Does a stack of four dielectric layers reflect at every angle up to 45°?

An infinite stack of period 1 has thicknesses d = 0.2, 0.1, 0.5 and 0.2 and permittivities ε = 2.5, 8, 2.5 and 12.5. Let ν be the period over the vacuum wavelength, and λ = (2πν)². Light that has angle θ in vacuum obeys −(p u′)′ = λ w u, with p = 1 and w = ε − sin²θ for TE waves, or p = 1/ε and w = 1 − sin²θ/ε for TM waves. The first gap runs from ν₁ to ν₂. Is any frequency in it for both polarizations and all θ ≤ 45°?

Bounds are rounded outwards (lower ones down, upper ones up). Percentages come from the printed numbers.

As θ grows w falls, so by min–max every edge rises, and only ν₂ at 0° and ν₁ at 45° matter. At 0° the two polarizations have the same bands, so start there with TE. The edges are the two lowest antiperiodic eigenvalues λⱼ = 1/xⱼ, and by Hadamard's theorem the period's transfer matrix has (2 + tr T)/4 = Π(1 − λxⱼ). A layer with r = d/p, m = wd and φ² = λrm multiplies (u, pu′) by [[cos φ, r sin φ/φ], [−λm sin φ/φ, cos φ]]. The running product T is a power series with exact rational coefficients, shown here cut short and rounded:

through layer | r | m | T₁₁ | T₁₂ | T₂₁ | T₂₂
1 | 0.2 | 0.5 | 1 − 0.05λ + 0.00041667λ² | 0.2 − 0.0033333λ | −0.5λ + 0.0083333λ² | 1 − 0.05λ + 0.00041667λ²
2 | 0.1 | 0.8 | 1 − 0.14λ + 0.0041833λ² | 0.3 − 0.017667λ | −1.3λ + 0.079λ² | 1 − 0.25λ + 0.0074833λ²
3 | 0.5 | 1.25 | 1 − 1.1025λ + 0.17142λ² | 0.8 − 0.2885λ | −2.55λ + 0.79046λ² | 1 − 0.9375λ + 0.16303λ²
4 | 0.2 | 2.5 | 1 − 1.8625λ + 0.65805λ² | 1 − 0.69267λ | −5.05λ + 4.3925λ² | 1 − 3.1875λ + 1.2957λ²

The full, unrounded product has
(2 + tr T)/4 ≈ 1 − 1.2625 λ + 0.488447 λ² − 0.0732800 λ³ + 0.00582199 λ⁴ − 0.000286142 λ⁵ + …

The xⱼ are the Green's operator's eigenvalues, all positive, and Newton's identities give its traces sₙ = Σ xⱼⁿ:
s₁ = Σr Σm/4 = 1×5.05/4 = 1.2625
s₂ ≈ 1.2625 s₁ − 0.488447 × 2 ≈ 0.617012
s₃ ≈ 1.2625 s₂ − 0.488447 s₁ + 0.0732800 × 3 ≈ 0.382153
s₄ ≈ 1.2625 s₃ − 0.488447 s₂ + 0.0732800 s₁ − 0.00582199 × 4 ≈ 0.250319
s₅ ≈ 1.2625 s₄ − 0.488447 s₃ + 0.0732800 s₂ − 0.00582199 s₁ + 0.000286142 × 5 ≈ 0.168661

Since x₁ ≤ s₁, ν₁ ≥ 0.141 (Lyapunov, Krein). The ratio sₙ/sₙ₋₁ bounds x₁ from below, being a weighted mean of the xⱼ. Likewise the roots of (s₃ − xs₂)(s₅ − xs₄) = (s₄ − xs₃)² are Ritz values, and bound x₁ and x₂ from below. From these s₂ to s₅, x² − 0.99962x + 0.21343 ≈ 0, so x₁ ≥ 0.69054 and x₂ ≥ 0.309. Each leaves less of s₅ for the other: x₁⁵ + x₂⁵ ≤ s₅, with x₂ ≤ x₁, gives x₁ ≤ 0.69814 and x₂ ≤ 0.411. The exact traces confirm all four. Without rounding, in terms of ν = 1/(2π√x), and ending at other traces, against a true gap of about 0.075836 (uncertified, from the roots of 2 + tr T):

last trace | ν₁ | ν₂ | share of the gap proved
1 | ≥ 0.141 | ≥ 0.200 | none
2 | [0.179, 0.228] | ≥ 0.213 | none
3 | [0.186, 0.203] | ≥ 0.219 | 21.1%
4 | [0.1892, 0.1954] | [0.228, 0.452] | 43.0%
5 | [0.1904, 0.1916] | [0.248, 0.287] | 74.4%
6 | [0.190787, 0.190878] | [0.2625, 0.2693] | 94.4%
7 | [0.1908168, 0.1908237] | [0.2660, 0.2671] | 99.1%
8 | [0.1908191, 0.1908197] | [0.26655, 0.26672] | 99.9%
9 | [0.1908192, 0.1908194] | [0.266640, 0.266664] | 99.98%

For TM at 45°:

through layer | r | m | T₁₁ | T₁₂ | T₂₁ | T₂₂
1 | 0.5 | 0.16 | 1 − 0.04λ + 0.00026667λ² | 0.5 − 0.0066667λ | −0.16λ + 0.0021333λ² | 1 − 0.04λ + 0.00026667λ²
2 | 0.8 | 0.09375 | 1 − 0.2055λ + 0.0053077λ² | 1.3 − 0.067417λ | −0.25375λ + 0.013055λ² | 1 − 0.124375λ + 0.0032120λ²
3 | 1.25 | 0.4 | 1 − 0.77269λ + 0.10985λ² | 2.55 − 0.65205λ | −0.65375λ + 0.19203λ² | 1 − 0.894375λ + 0.11502λ²
4 | 2.5 | 0.192 | 1 − 2.6471λ + 0.91571λ² | 5.05 − 3.7000λ | −0.84575λ + 0.51264λ² | 1 − 1.6240λ + 0.50363λ²

The full, unrounded product has
(2 + tr T)/4 ≈ 1 − 1.067759 λ + 0.3548363 λ² − 0.04609675 λ³ + 0.003180606 λ⁴ − 0.0001359450 λ⁵ + …

s₁ = Σr Σm/4 = 5.05×0.84575/4 = 1.067759375
s₂ ≈ 1.067759 s₁ − 0.3548363 × 2 ≈ 0.4304371
s₃ ≈ 1.067759 s₂ − 0.3548363 s₁ + 0.04609675 × 3 ≈ 0.2190136
s₄ ≈ 1.067759 s₃ − 0.3548363 s₂ + 0.04609675 s₁ − 0.003180606 × 4 ≈ 0.1176168
s₅ ≈ 1.067759 s₄ − 0.3548363 s₃ + 0.04609675 s₂ − 0.003180606 s₁ + 0.0001359450 × 5 ≈ 0.06499778

From these s₂ to s₅, x² − 0.833852x + 0.151028 ≈ 0, so x₁ ≥ 0.56792 and x₂ ≥ 0.265. Then x₁ ≤ 0.57653 and x₂ ≤ 0.359. The exact traces confirm all four. Without rounding, in terms of ν = 1/(2π√x), and ending at other traces, against a true gap of about 0.07517:

last trace | ν₁ | ν₂ | share of the gap proved
1 | ≥ 0.154 | ≥ 0.217 | none
2 | [0.196, 0.251] | ≥ 0.233 | none
3 | [0.204, 0.224] | ≥ 0.238 | 18.6%
4 | [0.2079, 0.2158] | [0.246, 0.502] | 40.2%
5 | [0.2096, 0.2112] | [0.265, 0.309] | 71.6%
6 | [0.21009, 0.21025] | [0.2808, 0.2884] | 93.9%
7 | [0.210143, 0.210155] | [0.2846, 0.2858] | 99.0%
8 | [0.2101472, 0.2101482] | [0.28521, 0.28538] | 99.9%
9 | [0.2101475, 0.2101477] | [0.285300, 0.285325] | 99.98%

So ν₁ at 45° lies in [0.2101475, 0.2101477] for TM, and nine traces likewise put it in [0.19792, 0.19793] for TE, against [0.266640, 0.266664] for ν₂ at 0°. Hence 0.2101477 < ν < 0.266640 is in the gap throughout, which is 75% of the gap proved at 0°.